Gap of a frustration-free condensate with 3 modes

N bosons with annihilators a, b, c have the Hamiltonian H/N, where H = 2B₁†B₁ + B₂†B₂ + B₃†B₃ + B₄†B₄ and
B₁ = a² − b²
B₂ = a² − bc
B₃ = b² − c²
B₄ = bc − c²
Bound the least nonzero level Δ as N → ∞.

All bounds are rounded outwards (lower ones down, upper ones up). The percentage width comes from the printed bounds.

H is a sum of positive terms hᵢⱼ, one for each pair of particles. On monomials in the creation operators it acts by differentiation, and is an integer matrix. Two particles: H = [[6,−4,−1,0], [−4,6,0,−2], [−2,0,2,−2], [0,−2,−1,4]] on a²,b²,bc,c²; and H = 0 on any other pair. So a pair term has norm at most 10.52.

Upper bounds. A condensate φ on which every B vanishes has zero energy. Move one boson to an eigenvector of the weighted sum of ∇B∇Bᵀ/|φ|². That state is an eigenstate of H/N up to an error of order 1/√N, so each nonzero eigenvalue x is at least Δ. For example, by amplitudes a:b:c,
1:1:1 has [[12,−10,−2], [−10,14,−4], [−2,−4,6]]/3, x(3x² − 32x + 68) = 0, so Δ ≤ (16 − 2√13)/3 ≤ 2.9297.

Lower bounds. H² sums products of pair terms that coincide (≥ 0), share one particle (T) or are disjoint (R ≥ 0). If T + tR ≥ κH for n particles and some fixed t, averaging over the n-subsets of N particles gives T + tR(n − 3)/(N − 3) ≥ κH(N − 2)/(n − 2). For large N the left side is at most H², so Δ ≥ κ/(n − 2). For n = 3, κ is the least generalized eigenvalue away from the zero mode. On the classes of connected states on which H acts:
a³,ab²,abc,ac²: H = [[18,−4,−1,0], [−12,6,0,−2], [−6,0,2,−2], [0,−2,−1,4]], T = [[216,−48,−12,0], [−144,32,8,0], [−72,16,4,0], [0,0,0,0]], κ²(κ − 12) = 0, κ = 0
a²b,a²c,b³,b²c,bc²,c³: H = [[6,0,−12,−2,0,0], [0,6,0,−4,−2,0], [−4,0,18,0,−2,0], [−2,−4,0,10,−2,−6], [0,−2,−6,−2,8,−6], [0,0,0,−2,−2,12]], T = [[34,8,−144,−16,18,12], [8,2,12,−12,−4,6], [−48,4,216,0,−32,12], [−16,−12,0,64,−16,−60], [18,−4,−96,−16,58,−72], [4,2,12,−20,−24,102]], 11κ⁵ − 306κ⁴ + 2700κ³ − 6688κ² − 11504κ + 33600 = 0, κ = −2.050
That proves nothing.
For n = 4, t = 1, κ is the least generalized eigenvalue away from the zero mode. On the classes of connected states on which H acts:
the 9 states connected to a⁴: κ = 2.526
a³b,a³c,ab³,ab²c,abc²,ac³: H = [[18,0,−12,−2,0,0], [0,18,0,−4,−2,0], [−12,0,18,0,−2,0], [−6,−12,0,10,−2,−6], [0,−6,−6,−2,8,−6], [0,0,0,−2,−2,12]], T + R = [[318,24,−288,−40,18,12], [24,222,12,−60,−28,6], [−288,12,312,16,−32,12], [−120,−180,48,104,0,−60], [54,−84,−96,0,66,−72], [12,6,12,−20,−24,102]], 11κ⁵ − 570κ⁴ + 10836κ³ − 93944κ² + 367680κ − 508928 = 0, κ = 3.061
So Δ ≥ 1.26.

Lower bounds on Δ as n grows. Knabe's version uses only the n-particle gap ε and the pair term's norm, and the other columns are κ/(n − 2):
n | largest matrix | gap ε of H ≥ | Knabe (ε − 10.52)/(n − 2) | t = 0 | t = 1 | t = 100 | seconds
3 | 6 | 3.16 | none | fails (≈ −2.1) | fails (≈ −2.1) | fails (≈ −2.1) | 0.01
4 | 9 | 6.687 | none | fails (≈ −0.49) | 1.26 | 1.53 | 0.02
5 | 12 | 10.27 | none | 1.14 | 2.00 | 2.833 | 0.02
7 | 20 | 16.51 | 1.198 | 1.63 | 2.43 | 2.916 | 0.03
10 | 36 | 25.49 | 1.87 | 1.83 | 2.64 | 2.9255 | 0.03
15 | 72 | 40.22 | 2.28 | 1.95 | 2.76 | 2.9273 | 0.06
25 | 182 | 69.56 | 2.56 | 2.03 | 2.838 | 2.9284 | 0.3

So 2.9284 ≤ Δ ≤ 2.9297, a width of 0.044% of the upper bound. A worst state (uncertified) at n = 25, t = 100 has mean composition 33:32:35%, against 33:33:33% (100% in all before rounding) for the best condensate above.